Classical spins with off-diagonal and Dzyaloshinskii–Moriya terms on the sodalite net, with J₁, Γ₁ and D₁

The infinite sodalite net has sites (2,1,0), (1,2,0), (2,0,1), (0,2,1), (1,0,2), (0,1,2), repeated with periods (2,2,2), (2,−2,2) and (−2,2,2), with metric R² = x² + y² + z². Each site has a classical unit vector S in three dimensions, and each pair of class 1 has the energy J₁ S·S′ − Γ₁ n_αn_β(S_αS′_β + S_βS′_α) + D₁ n·(S×S′). For the separation (x, y, z) from S to S′, n is the shortest integer vector along it, and α, β are the axes on which n is not zero.

class | R² | example | pairs per site
1 | 2 | (2,1,0) to (1,2,0) | 2

Bound the ground-state energy per site, E₀, for (J₁, Γ₁, D₁) = (−3, −3, 5), (−6, 1, 6), (4, −3, −1) and (−6, 2, 3).

Decimal bounds, including those on singular values, are rounded outwards (lower ones down, upper ones up). Gaps come from the printed bounds.

The Luttinger–Tisza method relaxes |S| = 1 on every site to ⟨|S|²⟩ = 1 on average. The energy is then a quadratic form in Fourier modes, so E₀ ≥ min λ(k), where λ is the lowest eigenvalue of Λ = ½ Σ M e^(ik·r), summed over the separations r from one sublattice to another, with M the matrix of a bond S·MS′. Here k·r = ux + vy + wz, and the sublattices are those of (0,1,2), (0,2,1), (1,0,2), (1,2,0), (2,0,1) and (2,1,0). The entries of Λ are too long to list.

Symmetric points of the zone, with some exact eigenvalues, are:
k₁ = (0°, 0°, 0°): −2Γ₁, Γ₁ (×2), 2J₁ (×3), and 12 more
k₂ = (90°, 0°, 0°): −2J₁ (×3), −Γ₁ (×2), 2Γ₁, and 12 more
k₃ = (45°, 45°, 0°)
k₄ = (45°, 45°, 45°): −J₁ − Γ₁, J₁ + Γ₁, and 16 more

For (−3, −3, 5), the largest singular value of M is at most 9.882 in class 1, so term by term E₀ ≥ −2·9.882 ≥ −19.77.
In floating point, λ = −6, −11.6603, −10.6907, −11.6603 at the symmetric points. The least found is −11.6608, at k = (89.5°, 0.5°, 0.5°). A grid of N steps along each reciprocal period misses at most B(2π/N)²/8, where B sums bounds on Λ's second derivatives in those phases. With B = 111/16, the grids N = 8, 64, 8192 (refined only where needed, in interval arithmetic) have the least λ = −11.6603, −11.6603, −11.66077, and so prove E₀ ≥ −12.20, −11.6687, −11.6608, in 30 s.
Noncoplanar spins, optimized in the 12-site cell with periods (4,0,0), (0,4,0), (0,0,4) (directions not listed), have energies per site, coupling by coupling, of (−1.50002, −1.49998, −8.66025) and E ≤ −11.6602. So −11.6608 ≤ E₀ ≤ −11.6602. Relative to the size of the upper bound, the gaps were 70% (terms) and 0.0051% (Luttinger–Tisza).

For (−6, 1, 6), the largest singular value of M is at most 10.612 in class 1, so term by term E₀ ≥ −2·10.612 ≥ −21.23.
Here λ = −12, −13.4659, −15.8876, −16.9497 at the symmetric points. The least found is −16.9497, at k₄. With B = 147/16, the grids N = 8, 64, 8192 each have the least λ = −16.9497, and so prove E₀ ≥ −17.66, −16.961, −16.9498, in 5 s.
Noncoplanar spins, optimized in the 24-site cell with periods (2,2,2), (4,0,−4), (−2,6,−2) (directions not listed), have energies (−7.9641, −0.2291, −7.4955) and E ≤ −15.6887. So −16.9498 ≤ E₀ ≤ −15.6887. The gaps were 35% (terms) and 8.0% (Luttinger–Tisza).

For (4, −3, −1), the largest singular value of M is 7 in class 1, so term by term E₀ ≥ −2·7 = −14.
Here λ = −4.6180, −8, −7.9146, −7.8148 at the symmetric points. The least found is −8.3079, at k = (75°, 15°, 15°). With B = 9/2, the grids N = 8, 64, 8192 have the least λ = −8.2687, −8.30747, −8.3079, and so prove E₀ ≥ −8.62, −8.3129, −8.3080, in 30 s. The eigenvector there would need |S|² = (0.93, 1.07, 0.93, 1.07, 0.93, 1.07) on the sublattices.
Noncoplanar spins, optimized in the 24-site cell with periods (0,4,0), (4,0,−4), (2,2,6) (directions not listed), have energies (−7.0125, −0.5525, −0.6762) and E ≤ −8.2412. So −8.3080 ≤ E₀ ≤ −8.2412. The gaps were 70% (terms) and 0.81% (Luttinger–Tisza).

For (−6, 2, 3), the largest singular value of M is 8 in class 1, so term by term E₀ ≥ −2·8 = −16.
Here λ = −12, −8.5574, −12.1650, −12.4073 at the symmetric points. The least found is −13.1123, at k = (18.2°, 18.2°, 18.2°). With B = 105/16, the grids N = 8, 64, 8192 have the least λ = −13.0718, −13.1115, −13.1123, and so prove E₀ ≥ −13.58, −13.1195, −13.1124, in 30 s. The eigenvector there would need |S|² = (1.05, 0.95, 0.95, 1.05, 1.05, 0.95) on the sublattices.
Noncoplanar spins, optimized in the 24-site cell with periods (2,2,2), (2,−2,2), (8,0,−8) (directions not listed), have energies (−10.7232, −0.2034, −2.1316) and E ≤ −13.0582. So −13.1124 ≤ E₀ ≤ −13.0582. The gaps were 23% (terms) and 0.42% (Luttinger–Tisza).